Low levels of the Cornell potential for charmonium, bounded by tangent power laws

In the continuum in three dimensions, H = −0.625∇² + V(r), in GeV and GeV⁻¹, for two quarks of mass 1.6, with V(r) = −0.4/r + 0.15r. A level (n,ℓ) has n radial nodes and angular momentum ℓ. Bound (0,0), (0,1), (1,0), (0,2), (1,1), (0,3), (2,0), (2,1) and (3,0), with errors relative to each level's kinetic energy.

Bounds are rounded outwards (lower ones down, upper ones up). Errors and gaps come from the printed numbers.

Here V′ = 0.4/r² + 0.15 is positive, and V″ = −0.8/r³. If V is a convex function of h(r), each tangent c + a h lies below V and bounds every level from below, by min–max. Concavity gives upper bounds. Any contact radius t is valid. The tables round the best t, and give the tangent's a and c, the level in the potential a h, and the bound that results. Errors are measured from the middle of the node count's intervals, in the last table.

For h = −1/r, rV″ + 2V′ = 0.3 is positive, so V is convex in h. Then a = 0.4 + 0.15t² and c = 0.3t. The Coulomb levels give E ≥ c − 0.4a²/N², with N = n + ℓ + 1. This is best where t³V′ = 0.4t + 0.15t³ equals 1.25N².
level | N | t | a | c | level of a h | lower | error
(0,0) | 1 | 1.6 | 0.7840 | 0.4800 | −0.2459 | 0.234 | 33%
(0,1) | 2 | 2.9 | 1.6615 | 0.8700 | −0.2761 | 0.593 | 27%
(1,0) | 2 | 2.9 | 1.6615 | 0.8700 | −0.2761 | 0.593 | 63%
(0,2) | 3 | 4 | 2.800 | 1.2000 | −0.3484 | 0.851 | 20%
(1,1) | 3 | 4 | 2.800 | 1.2000 | −0.3484 | 0.851 | 52%
(0,3) | 4 | 4.9 | 4.0015 | 1.4700 | −0.4003 | 1.069 | 16%
(2,0) | 3 | 4 | 2.800 | 1.2000 | −0.3484 | 0.851 | 74%
(2,1) | 4 | 4.9 | 4.0015 | 1.4700 | −0.4003 | 1.069 | 64%
(3,0) | 4 | 4.9 | 4.0015 | 1.4700 | −0.4003 | 1.069 | 80%

For h = r², rV″ − V′ = −1.2/r² − 0.15 is negative, so V is concave in h. Then a = 0.2/t³ + 0.075/t and c = 0.075t − 0.6/t. The oscillator gives E ≤ c + M√(0.625a), with M = 4n + 2ℓ + 3. This is best where t³V′ = 0.4t + 0.15t³ equals 0.3125M².
level | M | t | a | c | level of a h | upper | error
(0,0) | 3 | 2.3 | 0.0490466 | −0.0884 | 0.5252 | 0.437 | 37%
(0,1) | 5 | 3.5 | 0.02609 | 0.0911 | 0.6385 | 0.730 | 16%
(1,0) | 7 | 4.5 | 0.01886 | 0.2042 | 0.7600 | 0.965 | 34%
(0,2) | 7 | 4.5 | 0.01886 | 0.2042 | 0.7600 | 0.965 | 10%
(1,1) | 9 | 5.4 | 0.015159 | 0.2939 | 0.8760 | 1.170 | 22%
(0,3) | 9 | 5.4 | 0.015159 | 0.2939 | 0.8760 | 1.170 | 7.3%
(2,0) | 11 | 6.2 | 0.012936 | 0.3682 | 0.9891 | 1.358 | 30%
(2,1) | 13 | 6.9 | 0.011478 | 0.4305 | 1.1011 | 1.532 | 23%
(3,0) | 15 | 7.7 | 0.010178 | 0.4996 | 1.1964 | 1.696 | 28%

For h = r, V″ = −0.8/r³ is negative, so V is concave in h. Then a = 0.4/t² + 0.15 and c = −0.8/t. By scaling, E ≤ c + 0.625ε(1.6a)^(2/3), where ε is a node-count bound for −∇² + r.
level | ε | t | a | c | level of a h | upper | error
(0,0) | 2.3382 | 2.2 | 0.23264 | −0.3636 | 0.7562 | 0.393 | 22%
(0,1) | 3.3613 | 3.4 | 0.1846 | −0.2353 | 0.9317 | 0.697 | 6.0%
(1,0) | 4.088 | 4.2 | 0.17268 | −0.1905 | 1.0838 | 0.894 | 16%
(0,2) | 4.2482 | 4.4 | 0.1706612 | −0.181818 | 1.117519 | 0.9358 | 2.5%
(1,1) | 4.8845 | 5.1 | 0.1653787 | −0.1569 | 1.2582 | 1.102 | 6.5%
(0,3) | 5.051 | 5.3 | 0.164240 | −0.15094 | 1.29516 | 1.1443 | 1.3%
(2,0) | 5.5206 | 5.8 | 0.16189 | −0.1379 | 1.4020 | 1.265 | 11%
(2,1) | 6.2077 | 6.5 | 0.15947 | −0.1231 | 1.5608 | 1.438 | 5.5%
(3,0) | 6.7868 | 7.2 | 0.15772 | −0.1111 | 1.6939 | 1.583 | 8.3%

A validated node count gives the true levels. They are shown with the gap between the best bounds above, the uncertified kinetic energy and mean radius, and the local power 1 + rV″/V′ there:
level | E between | envelope gap | ⟨T⟩ | ⟨r⟩ | power
(0,0) | 0.3297 and 0.3298 | 55% | 0.287 | 2.05 | 0.22
(0,1) | 0.6779 and 0.6780 | 33% | 0.319 | 3.32 | 0.61
(1,0) | 0.8341 and 0.8342 | 78% | 0.385 | 4.06 | 0.72
(0,2) | 0.92648 and 0.92649 | 22% | 0.377 | 4.34 | 0.75
(1,1) | 1.0738 and 1.0739 | 58% | 0.430 | 5.01 | 0.81
(0,3) | 1.13852 and 1.13853 | 17% | 0.434 | 5.24 | 0.82
(2,0) | 1.2111 and 1.2112 | 85% | 0.487 | 5.66 | 0.85
(2,1) | 1.4088 and 1.4089 | 69% | 0.531 | 6.46 | 0.88
(3,0) | 1.5345 and 1.5346 | 88% | 0.582 | 7.06 | 0.90

Of the eight steps between these levels in order of energy, the envelopes prove (0,0) < (0,1). Convexity in −1/r itself (Baumgartner–Grosse–Martin) puts (1,0) above (0,1), (1,1) above (0,2), (2,0) above (1,1) and (3,0) above (2,1), in fact by 0.16, 0.15, 0.14 and 0.13. Concavity in r² puts (1,0) below (0,2) and (1,1) below (0,3), in fact by 0.092 and 0.065.